Which solvable potential comes closest to a Coulomb, logarithmic and linear potential for bottomonium?

In the continuum in three dimensions, H = −0.2∇² + V(r), in GeV and GeV⁻¹, for two quarks of mass 5, with V(r) = −0.25/r + 0.2 ln r + 0.1r. With n radial nodes, bound the levels (n = 1, ℓ = 0), (n = 0, ℓ = 2), (n = 1, ℓ = 1) and (n = 2, ℓ = 0) by pointwise comparison with solvable potentials. Errors, in brackets, are relative to the kinetic energy.

Bounds are rounded outwards (lower ones down, upper ones up). Errors and the gap come from the printed numbers.

Let U be V plus the centrifugal term. If U − W ≥ c everywhere, min–max puts each level above c plus W's level, and U − W ≤ c puts it below. Each c is proved in interval arithmetic, for rounded parameters. Only some of the forms tried are listed. On each side the last is the best, leaving aside any that barely improves on a simpler one. Errors are measured from the middle of the node count's interval.

For n = 1, ℓ = 0, U = −0.25/r + 0.2 ln r + 0.1r, and a validated node count gives 0.5636 < E < 0.5637, with a kinetic energy near 0.307.
- The Coulomb form, W = 0.2[s(s − 1)/r² − b/r], has the level 0.2[−b²/(2n + 2s)²]. With s = 1 and b = 4.57: W = −0.914/r and U − W ≥ 0.6663, tightest at r ≈ 1.8. Adding 0.2[−(4.57/4)²] ≈ −0.2611 gives E ≥ 0.405 (52%).
- The Pöschl–Teller form, W = 0.2[α²s(s − 1)/sinh²(αr) − α²b(b + 1) sech²(αr)], has the level 0.2[−α²(b − s − 2n)²] if b > s + 2n. With α = 0.56, s = 0.7 and b = 3.92: W = −0.0131712/sinh²(0.56r) − 1.209643008 sech²(0.56r) and U − W ≥ 0.5922, tightest at r ≈ 0.28 and 2.8. Adding 0.2[−(0.56·1.22)²] ≈ −0.0934 gives E ≥ 0.498 (21%).
- From below, the search found no gain from moving s away from 1 in the Coulomb form.
- The oscillator form, W = 0.2[s(s − 1)/r² + b²r²], has the level 0.2[b(4n + 2s + 1)]. With s = 1 and b = 0.408: W = 0.0332928r² and U − W ≤ 0.1369, tightest at r ≈ 2.9. Adding 0.2[0.408·7] ≈ 0.5712 gives E ≤ 0.709 (47%).
- The trigonometric Rosen–Morse form, W = 0.2[s(s − 1)α²/sin²(αr) − bα cot(αr)], has the level 0.2[−b²/(2n + 2s)² + α²(n + s)²] inside a wall at π/α. With α = 0.54, s = 1.25 and b = 3.18: W = 0.018225/sin²(0.54r) − 0.34344 cot(0.54r) and U − W ≤ 0.4017, tightest at r ≈ 0.43 and 3.1. Adding 0.2[1.215² − (3.18/4.5)²] ≈ 0.1954 gives E ≤ 0.598 (11%).
- From above, the search found no gain from moving s away from 1 in the oscillator form.
The gap is 33%. This is how far the two best curves lie from U:
r | 0.33 | 1 | 2.7 | 3.6 | 4.6
probability inside r | 2% | 15% | 51% | 85% | 98%
Pöschl–Teller, below | 0.012 | 0.193 | 0.001 | 0.038 | 0.147
trigonometric Rosen–Morse, above | 0.021 | 0.048 | 0.005 | 0.010 | 0.184

For n = 0, ℓ = 2, U = −0.25/r + 0.2 ln r + 0.1r + 1.2/r², and a validated node count gives 0.66771 < E < 0.66772, with a kinetic energy near 0.290.
- Coulomb, with s = 3 and b = 7.09: W = 1.2/r² − 1.418/r and U − W ≥ 0.9002, tightest at r ≈ 2.6. Adding 0.2[−(7.09/6)²] ≈ −0.2793 gives E ≥ 0.620 (16%).
- Pöschl–Teller, with α = 0.25, s = 2.59 and b = 7.97: W = 0.05147625/sinh²(0.25r) − 0.89363625 sech²(0.25r) and U − W ≥ 1.02552, tightest at r ≈ 1.7 and 3.5. Adding 0.2[−(0.25·5.38)²] ≈ −0.36181 gives E ≥ 0.6637 (1.4%).
- Oscillator, with s = 3 and b = 0.416: W = 1.2/r² + 0.0346112r² and U − W ≤ 0.1257, tightest at r ≈ 2.9. Adding 0.2[0.416·7] ≈ 0.5824 gives E ≤ 0.709 (14%).
- Trigonometric Rosen–Morse, with α = 0.33, s = 3.59 and b = 7.33: W = 0.202512618/sin²(0.33r) − 0.48378 cot(0.33r) and U − W ≤ 0.59888, tightest at r ≈ 1.8 and 3.6. Adding 0.2[1.1847² − (7.33/7.18)²] ≈ 0.07226 gives E ≤ 0.6712 (1.2%).

For n = 1, ℓ = 1, U = −0.25/r + 0.2 ln r + 0.1r + 0.4/r², and a validated node count gives 0.7589 < E < 0.7590, with a kinetic energy near 0.317.
- Coulomb, with s = 2 and b = 7.09: W = 0.4/r² − 1.418/r and U − W ≥ 0.9002, tightest at r ≈ 2.6. Adding 0.2[−(7.09/6)²] ≈ −0.2793 gives E ≥ 0.620 (44%).
- Pöschl–Teller, with α = 0.27, s = 1.59 and b = 7.84: W = 0.013677498/sinh²(0.27r) − 1.010475648 sech²(0.27r) and U − W ≥ 1.0063, tightest at r ≈ 1.0 and 4.1. Adding 0.2[−(0.27·4.25)²] ≈ −0.2634 gives E ≥ 0.742 (5.3%).
- Oscillator, with s = 2 and b = 0.349: W = 0.4/r² + 0.0243602r² and U − W ≤ 0.2311, tightest at r ≈ 3.6. Adding 0.2[0.349·9] ≈ 0.6282 gives E ≤ 0.860 (32%).
- Trigonometric Rosen–Morse, with α = 0.36, s = 2.53 and b = 6.02: W = 0.100333728/sin²(0.36r) − 0.43344 cot(0.36r) and U − W ≤ 0.5951, tightest at r ≈ 1.1 and 4.2. Adding 0.2[1.2708² − (6.02/7.06)²] ≈ 0.1776 gives E ≤ 0.773 (4.4%).

For n = 2, ℓ = 0, U = −0.25/r + 0.2 ln r + 0.1r, and a validated node count gives 0.8428 < E < 0.8429, with a kinetic energy near 0.346.
- Coulomb, with s = 1 and b = 7.03: W = −1.406/r and U − W ≥ 0.8955, tightest at r ≈ 2.5. Adding 0.2[−(7.03/6)²] ≈ −0.2746 gives E ≥ 0.620 (64%).
- Pöschl–Teller, with α = 0.37, s = 0.66 and b = 6.8: W = −0.006144072/sinh²(0.37r) − 1.4522352 sech²(0.37r) and U − W ≥ 0.8865, tightest at r ≈ 0.29 and 4.2. Adding 0.2[−(0.37·2.14)²] ≈ −0.1254 gives E ≥ 0.761 (24%).
- Oscillator, with s = 1 and b = 0.309: W = 0.0190962r² and U − W ≤ 0.3107, tightest at r ≈ 4.2. Adding 0.2[0.309·11] ≈ 0.6798 gives E ≤ 0.991 (43%).
- Trigonometric Rosen–Morse, with α = 0.4, s = 1.45 and b = 4.33: W = 0.02088/sin²(0.4r) − 0.3464 cot(0.4r) and U − W ≤ 0.5929, tightest at r ≈ 0.53 and 4.6. Adding 0.2[1.38² − (4.33/6.9)²] ≈ 0.30212 gives E ≤ 0.896 (15%).

By these comparisons, the step from (n = 1, ℓ = 0) up to (n = 0, ℓ = 2) is between 0.06 and 0.18, which proves their order.